Band bottom of a tetragonal array of antidots with space group P4/mmm

A particle in the infinite continuum has H = −∇²/(4π²) + V. The cell is spanned by perpendicular vectors of lengths 1, 1 and 1.25. With centres in fractional coordinates, V = 0.2 in a cube of side 0.58 (parallel to the axes) centred at (0, 0, 1/2); and V = 0 elsewhere. Bound its least energy E₀.

Bounds are rounded outwards (lower ones down, upper ones up), and each term in a sum's upper bound is rounded up. Percentage widths come from the printed numbers.

The cubes fill f = 0.58³/1.25 ≈ 0.1560896 of the cell. So ⟨V⟩ ≈ 0.0312179, its variance is σ² ≈ 0.005269, and 0 ≤ E₀ ≤ 0.03122. Wave vectors are listed in the reciprocal basis, so exp(2πi G·r) is periodic for integers G = (h, j, l), and |G|² = h² + j² + 0.64l². The ground state is periodic, and every wave but the constant has kinetic energy t = |G|² ≥ 0.64. Temple's bound is ⟨V⟩ − σ²/(0.64 − ⟨V⟩) ≥ 0.02256. Capping all those t at 0.64 lowers H to 0.64 + V minus 0.64 times the projector on the constant. So E is a lower bound if 0.64 + V − E is positive, with harmonic mean at least 0.64. At E = 0.02449 that mean is 1/(0.1560896/0.81551 + 0.8439104/0.61551) ≈ 0.640010.

The Fourier coefficients are V(G) = V f F S, where F is the product of sin x/x at x = π × side × each Cartesian component of G, and S is the mean of exp(−2πi G·r) over the centres. Let w sum |V(G)|² over a set of equivalent G, so that by Parseval the w total σ². Off the constant, H ≥ t, so by the Schur complement any E below 0.64 with Σ w/(t − E) ≤ ⟨V⟩ − E is a lower bound. Try E = 0.02733, with F and w calculated from unrounded values:

G | count | t | F | S | w | w/(t − 0.02733) ≤
(0, 0, 1) | 2 | 0.64 | 0.682 | −1 | 0.0009056 | 0.001479
(1, 0, 0) | 4 | 1 | 0.532 | 1 | 0.001102 | 0.001133
(1, 0, 1) | 8 | 1.64 | 0.362 | −1 | 0.001024 | 0.000635
(1, 1, 0) | 4 | 2 | 0.283 | 1 | 0.0003112 | 0.000158
(0, 0, 2) | 2 | 2.56 | 0.077 | 1 | 1.15×10⁻⁵ | 0.000005
(1, 1, 1) | 8 | 2.64 | 0.193 | −1 | 0.0002892 | 0.000111
(1, 0, 2) | 8 | 3.56 | 0.041 | 1 | 1.30×10⁻⁵ | 0.000004
(2, 0, 0) | 4 | 4 | −0.132 | 1 | 6.81×10⁻⁵ | 0.000018

The remaining 0.001544, or 29% of σ², has t ≥ 4.56 and adds at most 0.000341. The total, 0.003884, is under ⟨V⟩ − E ≥ 0.003887, so E₀ ≥ 0.02733, which beats 0.02449.

Now keep all waves below t = Λ, and write [g] for a function's matrix in them. Schur's bound subtracts ([V²] − [V]²)/(Λ − E) from [V]. Capping the kinetic energy at Λ replaces [V] by [1/(Λ + V − E)]⁻¹ − Λ + E, since a positive g is at least [1/g]⁻¹. Either way, E is a lower bound if t plus that matrix has no eigenvalue below E.

waves | Λ | Ritz (upper) | Schur | capped | width/(⟨V⟩ − E₀) | time
1 | 0.640 | 0.0313 | 0.0226 | 0.0244 | 214% | 7 ms
19 | 2.56 | 0.02820 | 0.02752 | 0.02755 | 20% | 10 ms
41 | 4.56 | 0.02810 | 0.02778 | 0.02779 | 9.6% | 22 ms
139 | 9.64 | 0.02803 | 0.02792 | 0.02792 | 3.4% | 44 ms
399 | 18.2 | 0.027999 | 0.027964 | 0.027965 | 1.1% | 0.3 s
1011 | 33.4 | 0.027996 | 0.027979 | 0.027979 | 0.53% | 3.1 s

So 0.027979 ≤ E₀ ≤ 0.027996. The table's percentages take ⟨V⟩ − E₀ as 0.0032219. From 139 waves on, the width falls about as Λ^−1.5. The Ritz state has kinetic energy 0.0029, and 13% of its weight in the cubes, which fill 16%.

Second-order perturbation theory has Σw/t ≈ 0.001415 + 0.001102 + 0.000624 + 0.000156 + 0.000004 + 0.000110 + 0.000004 + 0.000017, plus at most 0.000339. Its energy, in [0.02744, 0.02779], is provably too low.

At other strengths:

V scaled by | ⟨V⟩ | capped, one wave | E₀ from 399 waves
−1 | −0.03122 | −0.04150 | [−0.035153, −0.035109]
0.25 | 0.00780 | 0.00731 | [0.007586, 0.007589]
1 | 0.03122 | 0.02449 | [0.027965, 0.027999]
4 | 0.12487 | 0.05782 | [0.08449, 0.08489]